A self-gravitating Bose mixture of 3 + 2 particles with masses 1 and 5

In the 3D continuum (ħ = 1), 3 bosons A of mass 1 and 2 bosons B of mass 5 attract through −g/r, with g = 1 for AA, 25 for BB and 5 for AB. Bound the lowest energy E at zero total momentum.

Final and intermediate bounds are rounded outwards (lower ones down, upper ones up). Gaps come from the printed bounds.

1. Sharing the kinetic energy. Give like pairs k = (pᵢ − pⱼ)/2, and unlike ones, with i in A, k = xpᵢ − ypⱼ, where x + y = 1. Each k is conjugate to its pair's separation, so if the kinetic energy is Σ ak², H is a sum of hydrogen atoms, each at least −g²/(4a). Let S and S′ be each species' sum of p², and ±Q its total momentum. Then Σ k² is (3S − Q²)/4 over AA, (2S′ − Q²)/4 over BB, and 2x²S + 3y²S′ + 2xyQ² over AB. Matching the kinetic energy fixes the three a. The best x below comes from a scan.
x = 5/6: (2/13)(3S − Q²)/4 + (2/13)(2S′ − Q²)/4 + (18/65)(25S/18 + S′/12 + 5Q²/18) = S/2 + S′/10,
so E ≥ −(3·1²/(2/13) + 25²/(2/13) + 6·5²/(18/65))/4 = −13871/12 ≥ −1156.
x = 0.9: (22/735)(3S − Q²)/4 + (134/735)(2S′ − Q²)/4 + (130/441)(1.62S + 0.03S′ + 0.18Q²) = S/2 + S′/10,
so E ≥ −(3·1²/(22/735) + 25²/(134/735) + 6·5²/(130/441))/4 ≥ −1010.

2. Local energy. For ψ > 0, E is at least the least Hψ/ψ (Barta). Take a product of e^(−cr) over pairs, with c = μg and μ the reduced mass. Every 1/r cancels, each pair leaves −c²/(2μ), and each angle leaves −w cos θ, with w the product of the corner's two c over its mass. Maximize each triangle's three angles together. With unit vectors eᵢ along the opposite sides, taken round the triangle, Σ wᵢ cos θᵢ = w₁w₂w₃(Σ 1/wᵢ² − |Σ eᵢ/wᵢ|²)/2. Drop the square, unless one 1/w outweighs the other two: then the maximum is on a line, the two larger w less the smallest. Here c = 1/2 for AA, 125/2 for BB and 25/6 for AB, and the pairs leave −3·(1/4) − 3125/4 − 6·(125/12) = −1689/2.
One triangle AAA: w = 1/4, 1/4, 1/4 give at most 3·(1/4)/2 = 0.375
Six triangles AAB: w = 25/12, 25/12, 125/36 give at most ((125/36)·(25/12)/(25/12) + (125/36)·(25/12)/(25/12) + (25/12)·(25/12)/(125/36))/2 ≤ 4.098
Three triangles ABB: w = 625/36, 625/12, 625/12 give at most 625/12 + 625/12 − 625/36 ≤ 86.81
So E ≥ −1689/2 − 0.375 − 6·4.098 − 3·86.81 ≥ −1130.

3. Product states. Any state bounds E from above, by −V²/(4T) after the best dilation, where V is its attraction and T its kinetic energy less the centre of mass's. N particles of mass m add N(1/m − 1/13)⟨p²⟩/2 to T. Clouds from e^(−ar) and e^(−br) have ⟨1/r₁₂⟩ = ab(a² + 3ab + b²)/(a + b)³, which is 5a/8 at a = b. For e^(−ar²/2) and e^(−br²/2) it's 2√(ab/(π(a + b))). T is 18/13 of an A's ⟨p²⟩ plus 8/65 of a B's.
With A in e^(−r) and B in e^(−6r), T = 18/13 + (8/65)·36 = 378/65 and V = 3·5·1/8 + 25·5·6/8 + 30·6·(1² + 3·6 + 6²)/7³ ≥ 124.48. So E ≤ −124.48²/(4·(378/65)) ≤ −666.
With A in e^(−r²/2) and B in e^(−20r²), T = 1.5·(18/13 + (8/65)·40) = 123/13 and V = (2/√π)(3·√(1/2) + 25·√20 + 30·√(40/41)) ≥ 161.98. So E ≤ −161.98²/(4·(123/13)) ≤ −693.

Result: −1010 ≤ E ≤ −693. Relative to the trial state's total binding, 693, the gaps are 66.8% (shared kinetic energy at x = 5/6), 45.7% (shared kinetic energy at x = 0.9) and 63.1% (local energy).

Second case. 3 bosons A of mass 1 and 2 bosons B of mass 5 attract through −g/r, with g = 1 for AA, 1 for BB and 1 for AB.

1. Sharing the kinetic energy.
x = 5/6: (2/13)(3S − Q²)/4 + (2/13)(2S′ − Q²)/4 + (18/65)(25S/18 + S′/12 + 5Q²/18) = S/2 + S′/10,
so E ≥ −(3·1²/(2/13) + 1²/(2/13) + 6·1²/(18/65))/4 = −143/12 ≥ −11.92.
x = 0.77: (62994/248645)(3S − Q²)/4 + (29098/248645)(2S′ − Q²)/4 + (13000/49729)(1.1858S + 0.1587S′ + 0.3542Q²) = S/2 + S′/10,
so E ≥ −(3·1²/(62994/248645) + 1²/(29098/248645) + 6·1²/(13000/49729))/4 ≥ −10.84.

2. Local energy. Here c = 1/2 for AA, 5/2 for BB and 5/6 for AB, and the pairs leave −3·(1/4) − 5/4 − 6·(5/12) = −9/2.
One triangle AAA: w = 1/4, 1/4, 1/4 give at most 3·(1/4)/2 = 0.375
Six triangles AAB: w = 5/12, 5/12, 5/36 give at most 5/12 + 5/12 − 5/36 ≤ 0.6945
Three triangles ABB: w = 25/36, 5/12, 5/12 give at most ((25/36)·(5/12)/(5/12) + (25/36)·(5/12)/(5/12) + (5/12)·(5/12)/(25/36))/2 ≤ 0.8195
So E ≥ −9/2 − 0.375 − 6·0.6945 − 3·0.8195 ≥ −11.51.

3. Product states. T is 18/13 of an A's ⟨p²⟩ plus 8/65 of a B's.
With A in e^(−4r) and B in e^(−9r), T = (18/13)·16 + (8/65)·81 = 2088/65 and V = 3·5·4/8 + 5·9/8 + 6·4·9·(4² + 3·4·9 + 9²)/13³ ≥ 33.279. So E ≤ −33.279²/(4·(2088/65)) ≤ −8.61.
With A in e^(−3r²/2) and B in e^(−13r²/2), T = 1.5·((18/13)·3 + (8/65)·13) = 561/65 and V = (2/√π)(3·√(3/2) + √(13/2) + 6·√(39/16)) ≥ 17.592. So E ≤ −17.592²/(4·(561/65)) ≤ −8.96.

Result: −10.84 ≤ E ≤ −8.96. Relative to the trial state's total binding, 8.96, the gaps are 33.0% (shared kinetic energy at x = 5/6), 21.0% (shared kinetic energy at x = 0.77) and 28.5% (local energy). Alone, each species' energy is at least −N²(N − 1)mg²/16 (Hall–Post), or −9/8 − 5/4 in all, so mixing gains at least 6.58.

Third case. 3 bosons A of mass 1 and 2 bosons B of mass 5 attract through −g/r, with g = 1 for AA, 1 for BB and 2 for AB.

1. Sharing the kinetic energy.
x = 5/6: (2/13)(3S − Q²)/4 + (2/13)(2S′ − Q²)/4 + (18/65)(25S/18 + S′/12 + 5Q²/18) = S/2 + S′/10,
so E ≥ −(3·1²/(2/13) + 1²/(2/13) + 6·2²/(18/65))/4 = −169/6 ≥ −28.17.
x = 0.8: (126/605)(3S − Q²)/4 + (82/605)(2S′ − Q²)/4 + (65/242)(1.28S + 0.12S′ + 0.32Q²) = S/2 + S′/10,
so E ≥ −(3·1²/(126/605) + 1²/(82/605) + 6·2²/(65/242))/4 ≥ −27.79.

2. Local energy. Here c = 1/2 for AA, 5/2 for BB and 5/3 for AB, and the pairs leave −3·(1/4) − 5/4 − 6·(5/3) = −12.
One triangle AAA: w = 1/4, 1/4, 1/4 give at most 3·(1/4)/2 = 0.375
Six triangles AAB: w = 5/6, 5/6, 5/9 give at most ((5/6)·(5/6)/(5/9) + (5/6)·(5/9)/(5/6) + (5/6)·(5/9)/(5/6))/2 ≤ 1.181
Three triangles ABB: w = 25/9, 5/6, 5/6 give at most ((25/9)·(5/6)/(5/6) + (25/9)·(5/6)/(5/6) + (5/6)·(5/6)/(25/9))/2 ≤ 2.903
So E ≥ −12 − 0.375 − 6·1.181 − 3·2.903 = −28.17.

3. Product states. T is 18/13 of an A's ⟨p²⟩ plus 8/65 of a B's.
With A in e^(−6r) and B in e^(−13r), T = (18/13)·36 + (8/65)·169 = 4592/65 and V = 3·5·6/8 + 5·13/8 + 12·6·13·(6² + 3·6·13 + 13²)/19³ ≥ 79.282. So E ≤ −79.282²/(4·(4592/65)) ≤ −22.24.
With A in e^(−r²/2) and B in e^(−2r²), T = 1.5·(18/13 + (8/65)·4) = 183/65 and V = (2/√π)(3·√(1/2) + √2 + 12·√0.8) ≥ 16.100. So E ≤ −16.100²/(4·(183/65)) ≤ −23.01.

Result: −27.79 ≤ E ≤ −23.01. Relative to the trial state's total binding, 23.01, the gaps are 22.4% (shared kinetic energy at x = 5/6), 20.8% (shared kinetic energy at x = 0.8) and 22.4% (local energy). Alone, each species' energy is at least −N²(N − 1)mg²/16 (Hall–Post), or −9/8 − 5/4 in all, so mixing gains at least 20.63.